Half molecule, half atom: a lower bound for masses 1, 1 and 1 and charges −1, −1 and 2

In the 3D continuum (ħ = 1), three particles with masses 1, 1 and 1 and charges −1, −1 and 2 have
H = p₁²/2 + p₂²/2 + p₃²/2 + 1/r₁₂ − 2/r₁₃ − 2/r₂₃.
E is the bottom of the spectrum at zero total momentum, with no exchange symmetry imposed.

Final and intermediate bounds are rounded outwards (lower ones down, upper ones up), with their coefficients and those of P rounded in the safe direction. Gaps come from the printed bounds.

1. The split. H is the sum of a molecule with 1 and 2 fixed and an atom with 3 fixed, so E is at least the sum of their lowest energies:
H′ = p₃²/2 + 1.04(0.95/r₁₂ − 1/r₁₃ − 1/r₂₃),
H″ = p₁²/2 + p₂²/2 + 0.012/r₁₂ − 0.96/r₁₃ − 0.96/r₂₃.
By scaling, H′ is at least 1.04² times the least value of ε + 0.95/R, where ε is the lowest level of h = −∇²/2 − 1/r₁ − 1/r₂ with centres R apart.

2. The molecule at a few distances. Put ξ = (r₁ + r₂)/R, η = (r₂ − r₁)/R, x = η² and ψ = (ξ + c)^σ·e^(−pξ)P(x), with σ = 2R/(2p) − 1. Then hψ/ψ + 2p²/R² = (GP/P − f)/(2r₁r₂), where y = 1/(ξ + c),
f = σ[2pc + σ + 1 − 2(p(c² − 1) + cσ)y + (σ − 1)(c² − 1)y²] and GP = (1 − x)(p²P − 2P′ − 4xP″) + 4xP′.
By Barta's inequality, P > 0 and GP ≥ P·max f prove that h is at least −2p²/R². P comes from the power series, and a polynomial is nonnegative on [0, 1] if its coefficients' running sums are.
R = 0.93, p = 0.805: σ = 1.86/1.61 − 1 ≈ 0.15528, and c = 0.93 gives f ≤ 0.4119 − 0.0110y + 0.0178y² ≤ 0.4119 for 0 < y ≤ 1/1.93. P = 1 + 0.118x has GP − 0.4119P = 0.000125 + 0.08783775x − 0.07646695x² ≥ 0. So R²ε ≥ −1.29605.
R = 1.5, p = 1.19: σ = 3/2.38 − 1 ≈ 0.26050, and c = 0.9 gives f ≤ 0.887 − 0.004y + 0.037y² ≤ 0.896 for 0 < y ≤ 1/1.9. P = 1 + 0.26x + 0.02x² has GP − 0.896P = 0.0001 + 0.039126x + 0.042216x² − 0.028322x³ ≥ 0. So R²ε ≥ −2.8322.
R = 2.8, p = 1.93: σ = 5.6/3.86 − 1 ≈ 0.45078, and c = 0.9 gives f ≤ 2.220 − 0.035y + 0.048y² ≤ 2.22 for 0 < y ≤ 1/1.9. P = 1 + 0.752x + 0.159x² has GP − 2.22P = 0.0009 + 0.0107848x + 0.6181543x² − 0.5922591x³ ≥ 0. So R²ε ≥ −7.4498.
R = 4.3, p = 2.68: σ = 8.6/5.36 − 1 ≈ 0.60448, and c = 0.9 gives f ≤ 3.886 − 0.042y + 0.046y² ≤ 3.886 for 0 < y ≤ 1/1.9. P = 1 + 1.64x + 0.67x² + 0.12x³ has GP − 3.886P = 0.0164 + 0.023696x + 0.229452x² + 0.62336x³ − 0.861888x⁴ ≥ 0. So R²ε ≥ −14.3648.
R = 7.7, p = 4.36: σ = 15.4/8.72 − 1 ≈ 0.76606, and c = 0.9 gives f ≤ 7.365 + 0.213y + 0.035y² ≤ 7.487 for 0 < y ≤ 1/1.9. P = 1 + 5.76x + 6.82x² + 3.51x³ + 1.04x⁴ has GP − 7.487P = 0.0026 + 0.080576x + 0.188836x² − 0.021146x³ + 20.139808x⁴ − 19.769984x⁵ ≥ 0. So R²ε ≥ −38.0192.

3. Between them. R²ε is concave, since in units of R the operator R²h is linear in R. So it lies above its chords, and for U = ε + 0.95/R:
R ≤ 0.71: the united atom gives R²ε ≥ −2R², and U ≥ −0.662.
0.71 to 0.93: R²ε ≥ −0.079 − 1.309R, so U ≥ −0.079/R² − 0.359/R ≥ −0.663, with the minimum at R = 0.71.
0.93 to 1.5: R²ε ≥ 1.210 − 2.695R, so U ≥ 1.210/R² − 1.745/R ≥ −0.630, with the minimum at R ≈ 1.39.
1.5 to 2.8: R²ε ≥ 2.495 − 3.552R, so U ≥ 2.495/R² − 2.602/R ≥ −0.679, with the minimum at R ≈ 1.92.
2.8 to 4.3: R²ε ≥ 5.458 − 4.61R, so U ≥ 5.458/R² − 3.66/R ≥ −0.614, with the minimum at R ≈ 2.98.
4.3 to 7.7: R²ε ≥ 15.554 − 6.958R, so U ≥ 15.554/R² − 6.008/R ≥ −0.581, with the minimum at R ≈ 5.18.
R ≥ 7.7: ε rises with R (Lieb and Simon), so U ≥ −38.0192/7.7² ≥ −0.642.
So H′ ≥ −1.04²·0.679 ≥ −0.735.

4. The atom. Without 0.012/r₁₂ the ground state is exp(−0.96r₁₃ − 0.96r₂₃), at −0.4608 − 0.4608 = −0.9216, and the next level is 0.3456 higher. The bare ground state has ⟨r₁₂⟩ = 35/(16·0.96) = 875/384, so by Cauchy–Schwarz 0.012/r₁₂ is at least 0.012/(875/384) times its projector. That lifts this one state and leaves the next level where it is.
H″ ≥ −0.9216 + min(0.012/(875/384), 0.3456) ≥ −0.917. Together, E ≥ −0.735 − 0.917 = −1.652.

5. Bazley's bound on the whole of H. With p₃² dropped, the bare state exp(−2r₁₃ − 2r₂₃) has ⟨r₁₂⟩ = 35/32, and the same projection gives E ≥ −4 + min(1/(35/32), 3/2) = −108/35 ≥ −3.086.

6. A trial state. Any state's mean energy bounds E from above. Put r₁₂ = x + y, r₁₃ = x + z, r₂₃ = y + z, with volume r₁₂r₁₃r₂₃ dx dy dz. For the weight exp(−αx − βy − γz), let Π = αβγ. In units of 1/Π³, the overlap (the integral of 1) is 2(α + β + γ)(αβ + αγ + βγ) − 4Π, and the integral of 1/r₁₂ is 2α²β² + (α + β + γ)Π. By parts, ψ = e^(−F) has ⟨p²⟩ = ⟨∇²F⟩/2. Between two exponentials with exponents a, b and a′, b′ at a particle, its p² gives (a + b)(a′ + b′) − (ab′ + a′b)(1 − cos θ), with θ the angle there, and the integral of 1 − cos θ₁ is 4α²(β + γ). Take ψ = φ + χ, with φ = exp(−r₁₂ − 7r₁₃ − 3r₂₃) and χ = exp(−r₁₂ − 3r₁₃ − 7r₂₃).
φ² has (α, β, γ) = (16, 8, 20), Π = 2560 and overlap 2·44·608 − 4·2560 = 43264. 1/r₁₂ gives 2·128² + 112640 = 145408, 1/r₁₃ gives 2·320² + 112640 = 317440 and 1/r₂₃ gives 2·160² + 112640 = 163840.
Then p₁² gives 145408 + 7·317440 = 2367488, p₂² gives 145408 + 3·163840 = 636928 and p₃² gives 7·317440 + 3·163840 = 2713600. The kinetic energy is (1/2)·2367488 + (1/2)·636928 + (1/2)·2713600 = 2859008 and the net attraction is −145408 + 2·317440 + 2·163840 = 817152.
φχ has (α, β, γ) = (12, 12, 20), Π = 2880 and overlap 2·44·624 − 4·2880 = 43392. 1/r₁₂ gives 2·144² + 126720 = 168192, 1/r₁₃ gives 2·240² + 126720 = 241920 and 1/r₂₃ gives 2·240² + 126720 = 241920. The three 1 − cos θ give 18432, 18432 and 38400.
Then p₁² gives 32·43392 − 10·18432 = 1204224, p₂² gives 32·43392 − 10·18432 = 1204224 and p₃² gives 100·43392 − 58·38400 = 2112000. The kinetic energy is (1/2)·1204224 + (1/2)·1204224 + (1/2)·2112000 = 2260224 and the net attraction is −168192 + 2·241920 + 2·241920 = 799488.
χ² mirrors φ², so φχ counts with the relative weight (8/9)³ = 512/729. The sums are about 73739.6 for the norm, 4446440 for the kinetic energy and 1378660 for the attraction.
Multiplying the exponents by λ gives ⟨H⟩ ≤ 60.300λ² − 18.696λ. At λ ≈ 0.1550, E ≤ −18.696²/(4·60.300) ≤ −1.449.

Result: −1.652 ≤ E ≤ −1.449. Relative to the trial state's total binding, 1.449, the gaps are 14.0% (molecule plus atom) and 113% (Bazley). A large basis gives −1.471 (uncertified), 0.181 above the lower bound and 0.022 below the upper.

Second case. Three particles with masses 1, 1 and 1 and charges −1, −1 and 4 have
H = p₁²/2 + p₂²/2 + p₃²/2 + 1/r₁₂ − 4/r₁₃ − 4/r₂₃.

1. The split.
H′ = p₃²/2 + 1.76(0.55/r₁₂ − 1/r₁₃ − 1/r₂₃),
H″ = p₁²/2 + p₂²/2 + 0.032/r₁₂ − 2.24/r₁₃ − 2.24/r₂₃.
By scaling, H′ is at least 1.76² times the least value of ε + 0.55/R, where ε is the lowest level of h = −∇²/2 − 1/r₁ − 1/r₂ with centres R apart.

2. The molecule at a few distances.
R = 0.66, p = 0.598: σ = 1.32/1.196 − 1 ≈ 0.10368, and c = 0.94 gives f ≤ 0.2310 − 0.0057y + 0.0109y² ≤ 0.231 for 0 < y ≤ 1/1.94. P = 1 + 0.063x has GP − 0.231P = 0.000604 + 0.028372052x − 0.022529052x² ≥ 0. So R²ε ≥ −0.715208.
R = 0.86, p = 0.753: σ = 1.72/1.506 − 1 ≈ 0.14210, and c = 0.93 gives f ≤ 0.3614 − 0.0086y + 0.0165y² ≤ 0.3614 for 0 < y ≤ 1/1.93. P = 1 + 0.1x has GP − 0.3614P = 0.005609 + 0.0535519x − 0.0567009x² ≥ 0. So R²ε ≥ −1.134018.
R = 1.3, p = 1.07: σ = 2.6/2.14 − 1 ≈ 0.21495, and c = 0.9 gives f ≤ 0.676 + 0.005y + 0.033y² ≤ 0.688 for 0 < y ≤ 1/1.9. P = 1 + 0.22x has GP − 0.688P = 0.0169 + 0.275618x − 0.251878x² ≥ 0. So R²ε ≥ −2.2898.
R = 1.8, p = 1.37: σ = 3.6/2.74 − 1 ≈ 0.31387, and c = 0.9 gives f ≤ 1.187 − 0.013y + 0.041y² ≤ 1.192 for 0 < y ≤ 1/1.9. P = 1 + 0.3424x + 0.0343x² has GP − 1.192P = 0.0001 + 0.00040976x + 0.06684151x² − 0.06437767x³ ≥ 0. So R²ε ≥ −3.7538.
R = 2.8, p = 1.93: σ = 5.6/3.86 − 1 ≈ 0.45078, and c = 0.9 gives f ≤ 2.220 − 0.035y + 0.048y² ≤ 2.22 for 0 < y ≤ 1/1.9. P = 1 + 0.752x + 0.159x² has GP − 2.22P = 0.0009 + 0.0107848x + 0.6181543x² − 0.5922591x³ ≥ 0. So R²ε ≥ −7.4498.

3. Between them. R²ε is concave, since in units of R the operator R²h is linear in R. So it lies above its chords, and for U = ε + 0.55/R:
R ≤ 0.52: the united atom gives R²ε ≥ −2R², and U ≥ −0.943.
0.52 to 0.66: R²ε ≥ 0.107 − 1.246R, so U ≥ 0.107/R² − 0.696/R ≥ −0.943, with the minimum at R = 0.52.
0.66 to 0.86: R²ε ≥ 0.667 − 2.095R, so U ≥ 0.667/R² − 1.545/R ≥ −0.895, with the minimum at R = 0.86.
0.86 to 1.3: R²ε ≥ 1.125 − 2.627R, so U ≥ 1.125/R² − 2.077/R ≥ −0.959, with the minimum at R ≈ 1.08.
1.3 to 1.8: R²ε ≥ 1.516 − 2.928R, so U ≥ 1.516/R² − 2.378/R ≥ −0.933, with the minimum at R = 1.3.
1.8 to 2.8: R²ε ≥ 2.899 − 3.696R, so U ≥ 2.899/R² − 3.146/R ≥ −0.854, with the minimum at R ≈ 1.84.
R ≥ 2.8: ε rises with R (Lieb and Simon), so U ≥ −7.4498/2.8² ≥ −0.951.
So H′ ≥ −1.76²·0.959 ≥ −2.971.

4. The atom. Without 0.032/r₁₂ the ground state is exp(−2.24r₁₃ − 2.24r₂₃), at −2.5088 − 2.5088 = −5.0176, and the next level is 1.8816 higher. The bare ground state has ⟨r₁₂⟩ = 35/(16·2.24) = 125/128, so by Cauchy–Schwarz 0.032/r₁₂ is at least 0.032/(125/128) times its projector.
H″ ≥ −5.0176 + min(0.032/(125/128), 1.8816) ≥ −4.985. Together, E ≥ −2.971 − 4.985 = −7.956.

5. Bazley's bound on the whole of H. With p₃² dropped, the bare state exp(−4r₁₃ − 4r₂₃) has ⟨r₁₂⟩ = 35/64, and the same projection gives E ≥ −16 + min(1/(35/64), 6) = −496/35 ≥ −14.172.

6. A trial state. Take ψ = φ + χ, with φ = exp(−r₁₂ − 3r₁₃ − 5r₂₃) and χ = exp(−r₁₂ − 5r₁₃ − 3r₂₃).
φ² has (α, β, γ) = (8, 12, 16), Π = 1536 and overlap 2·36·416 − 4·1536 = 23808. 1/r₁₂ gives 2·96² + 55296 = 73728, 1/r₁₃ gives 2·128² + 55296 = 88064 and 1/r₂₃ gives 2·192² + 55296 = 129024.
Then p₁² gives 73728 + 3·88064 = 337920, p₂² gives 73728 + 5·129024 = 718848 and p₃² gives 3·88064 + 5·129024 = 909312. The kinetic energy is (1/2)·337920 + (1/2)·718848 + (1/2)·909312 = 983040 and the net attraction is −73728 + 4·88064 + 4·129024 = 794624.
φχ has (α, β, γ) = (10, 10, 16), Π = 1600 and overlap 2·36·420 − 4·1600 = 23840. 1/r₁₂ gives 2·100² + 57600 = 77600, 1/r₁₃ gives 2·160² + 57600 = 108800 and 1/r₂₃ gives 2·160² + 57600 = 108800. The three 1 − cos θ give 10400, 10400 and 20480.
Then p₁² gives 24·23840 − 8·10400 = 488960, p₂² gives 24·23840 − 8·10400 = 488960 and p₃² gives 64·23840 − 34·20480 = 829440. The kinetic energy is (1/2)·488960 + (1/2)·488960 + (1/2)·829440 = 903680 and the net attraction is −77600 + 4·108800 + 4·108800 = 792800.
χ² mirrors φ², so φχ counts with the relative weight (24/25)³ = 0.884736. The sums are about 44900.1 for the norm, 1782560 for the kinetic energy and 1496040 for the attraction.
Multiplying the exponents by λ gives ⟨H⟩ ≤ 39.701λ² − 33.319λ. At λ ≈ 0.4196, E ≤ −33.319²/(4·39.701) ≤ −6.990.

Result: −7.956 ≤ E ≤ −6.990. Relative to the trial state's total binding, 6.990, the gaps are 13.8% (molecule plus atom) and 103% (Bazley). A large basis gives −7.057 (uncertified).